Torsional levels of cyclopropylarsine

Let φ be the H–C–As–(lone pair) dihedral angle of cyclopropylarsine (SMILES [AsH2]C1CC1). In cm⁻¹, on 2π-periodic functions,

H = −F d²/dφ² + V, F = 4.15, V = 539 + 45 cos φ − 226 cos 2φ + 304 cos 3φ + 31 cos 4φ − 5 cos 5φ.

V was fitted to MP2/def2-TZVP energies along a relaxed scan (rms error 3 cm⁻¹), and F to the inverse reduced moment of inertia; the rounded numbers define H. Let E₀ < E₁ < … be the levels whose states are even in φ. Bound the ground level E₀ and the spacings above it, and find what they prove about the shape of cyclopropylarsine. All claims are about this model, not about experiment.

Bounds, including derived ones, the tabulated min U and any figure marked "at least", are rounded outwards (lower ones down, upper ones up). Percentages come from the printed numbers.

Between 0° and 180°, V peaks at 0° (688.0) and 110° (970.3). The well at 51° has V = 316.34 and V″ = 2628.4, so its harmonic quantum is √(2·4.15·2628.4) = 147.70 and its harmonic ground level 390.19. The well at 180° has V = 0.00 and V″ = 3064.0, so its harmonic quantum is √(2·4.15·3064.0) = 159.47 and its harmonic ground level 79.74.

For any S(φ), Barta's inequality with exp S gives E₀ ≥ min U, where U = V − 4.15(S″ + S′²). A cosine series S makes U a polynomial in cos φ, whose minimum is checked by Sturm's theorem.

S = −9.6 cos φ gives U ≈ 347.8 + 5.2 cos φ − 34.8 cos 2φ + 304.0 cos 3φ + 31.0 cos 4φ − 5.0 cos 5φ, with the minima 42.4 at 57° and 39.8 at 180°.

S = −11.99 cos φ + 1.702 cos 2φ gives a U with the minima 77.896 at 65° and 77.813 at 171°.

S = −12.0257166 cos φ + 2.28584943 cos 2φ + 0.2577567 cos 3φ gives a U with the minima 78.224617 at 90°, 78.224610 at 161° and 78.224609 at 174°.

cosines in S | best min U found | distance to the upper bound 78.224638, relative to the zero-point energy 78.2 | time
1 | 39.8 | 49% | 70 ms
2 | 77.81 | 0.53% | 100 ms
3 | 78.224609 | 3.7×10⁻⁵% | 200 ms

Excited levels need another argument. Keep cos mφ for m ≤ M. Within the omitted waves H ≥ 4.15m², and only the first 5 of them couple back, so a finite matrix bounds every level from below. That floor passes E₂ only from m ≈ √(387.2/4.15) = 9.7. The upper ends are Ritz values, and the results after this table use M = 24.

M | E₀ | E₂ | time
4 | [−42, 132] | [155, 627] | 6 ms
8 | [71, 82] | [331, 440] | 9 ms
12 | [78.181, 78.280] | [387.126, 387.182] | 10 ms
16 | [78.22453, 78.22488] | [387.15841, 387.15872] | 10 ms
20 | [78.224637, 78.224639] | [387.158531, 387.158532] | 10 ms
24 | [78.224637, 78.224638] | [387.158531, 387.158532] | 20 ms

In this table Barta's bound with 3 cosines is passed at M = 20. The lowest harmonic level, 79.74, is too high by at least 1.5.

With E₁ in [377.9515, 377.9516], the spacing E₁ − E₀ is 299.72 to 299.73. The same truncation works in the other sector, where the bounds are subtracted before rounding. Among sin mφ, the lowest level is 153.24 to 153.25 above E₀. E₀ is about 609.8 below the lowest peak, at 0°.

Which levels belong to the well at 51°? A Ritz vector's residual, over the certified distance to the neighbouring levels, bounds the error in any probability (Davis–Kahan), here by 0.002. The weights from 0° to 110°, with its symmetric images, are:

level | energy | weight
E₀ | [78.224637, 78.224638] | ≤ 0.001
E₁ | [377.9515, 377.9516] | ≤ 0.002
E₂ | [387.158531, 387.158532] | ≥ 0.999

So E₂ is the first of these levels to lie mostly in that range, and it is below the well's rim, 970.3. That conformer of cyclopropylarsine is 308.93 to 308.94 cm⁻¹ above the ground level. Against the well at 180°, the minima alone would say 316.34, and the harmonic levels 310.45.

Gaps and ratios use the printed bounds unless stated. Intermediate decimals and uncertified values are each rounded from full precision, but the harmonic levels and the differences between wells use the printed ones.